Casimir bounds for Cr₄Gd₄ as a ring of 4 with a dangling site on each vertex

Sites 1, 2, 3, 4 are Cr³⁺ (s = 3/2); sites 5, 6, 7, 8 are Gd³⁺ (s = 7/2). H = Σ J Sᵢ·Sⱼ over 8 bonds (model values, cm⁻¹):
J = 20 on 1–2, 1–4, 2–3, 3–4
J = 2 on 1–5, 2–6, 3–7, 4–8
Bound E₀, the lowest of its 1,048,576 energies, by splitting H into solvable pieces.

Bounds are rounded outwards (lower ones down, upper ones up). Gaps, the slack and its shares come from the printed numbers.

If H is a sum of pieces, E₀ is at least the sum of their lowest eigenvalues. S(A) sums the spins on the sites A, so S(A)² = Σ s(s+1) + 2Σ Sᵢ·Sⱼ. Two such spins of sizes a and b, coupled to c (written a ⊗ b → c), have S(A)·S(B) = [c(c+1) − a(a+1) − b(b+1)]/2. Images are under the 8 symmetries generated by (2 4)(6 8) and (1 2)(3 4)(5 6)(7 8).

Minimizing each bond, E₀ ≥ −4×20×(3/2)×(3/2 + 1) − 4×2×(3/2)×(7/2 + 1) = −354. That would need S₁·S(2,4,5) = −2×3.75 − 6.75 = −14.25, below its minimum −11.25.

A star is a site with some of its neighbours. A linear program shares the couplings among stars:
  2 S₁·S(2,4,5) ≥ −2×(3/2)×(13/2 + 1) = −22.5; likewise S₂·S(1,3,6), S₃·S(2,4,7) and S₄·S(1,3,8)
  8 S₁·S(2,4) ≥ −8×(3/2)×(3 + 1) = −48; likewise S₂·S(1,3), S₃·S(2,4) and S₄·S(1,3)
Pairs in several pieces get their full J: 2×8 + 2×2 = 20 on 1–2 (and pairs equivalent by symmetry). So E₀ ≥ −4×22.5 − 4×48 = −282. Bicliques such as S(1,3)·S(2,4) gain nothing.

Any state's mean energy bounds E₀ from above. A collinear state with 2, 4, 5, 7 down satisfies every bond and gives −4×45 − 4×10.5 = −222. In a coupled state Sᵢ acts as gᵢS(A) (projection theorem), with g = 1 at first. Joining A to B adds the energy K times the product S(A)·S(B), where K = Σ J gᵢgⱼ over the bonds between them:
  Align S(1,3,8) to 13/2: g = 3/13 for s = 3/2 and 7/13 for s = 7/2.
  Align S(2,4) to 3: g = 1/2.
  Align S(5,7) to 7: g = 1/2.
  S(5,7) with S₆, 7 ⊗ 7/2 → 7/2: product (15.75 − 56 − 15.75)/2 = −28, K = 0, energy 0; g scales by (56 − 28)/15.75 = 16/9 and −7/9.
  S(2,4) with S(5,6,7), 3 ⊗ 7/2 → 13/2: product (48.75 − 12 − 15.75)/2 = 10.5, K = 2×(−7/9)×(1/2) = −7/9, energy −49/6; g scales by (12 + 10.5)/48.75 = 6/13 and 7/13.
  S(1,3,8) with S(2,4,5,6,7), 13/2 ⊗ 13/2 → 0: product (0 − 48.75 − 48.75)/2 = −48.75, K = 4×20×(3/13)×(3/13) + 2×2×(3/13)×(56/117) + 2×(3/13)×(7/13) = 2510/507, energy −6275/26.
So E₀ ≤ −49/6 − 6275/26 = −9731/39, with S = 0.

method | certified E₀ | relative gap to −265.59
8 bonds | ≥ −354.00 | 33%
+ 16 stars | ≥ −282.00 | 6.2%
+ 1 biclique | ≥ −282.00 | 6.2%
+ mixtures of S(A)², S(B)², S(A)·S(B) (0.1 s) | ≥ −282.00 | 6.2%
SDP, ⟨O†O⟩ ≥ 0 for O linear in the spins (7 moments, <0.1 s) | ≥ −361.49 | 36%
SDP, O quadratic (78 moments, 0.1 s) | ≥ −266.36 | 0.29%
collinear | ≤ −222.00 | 16%
coupled | ≤ −249.51 | 6.1%
matrix-product state (80 multiplets kept, S = 0, 1 s) | ≤ −265.59 | 0

Uncertified ⟨Sᵢ·Sⱼ⟩, averaged over images, in the matrix-product state (coupled state in brackets): −2.86 (−2.60) on 1–2, −4.59 (−5.23) on 1–5. The last split's slack, −265.59 + 282 = 16.41, divides among its pieces by how far their means in that state (from unrounded correlations) exceed their minima:
piece | mean | minimum | share with images
8 S₁·S(2,4) | −45.77 | −48 | 54%
2 S₁·S(2,4,5) | −20.63 | −22.5 | 46%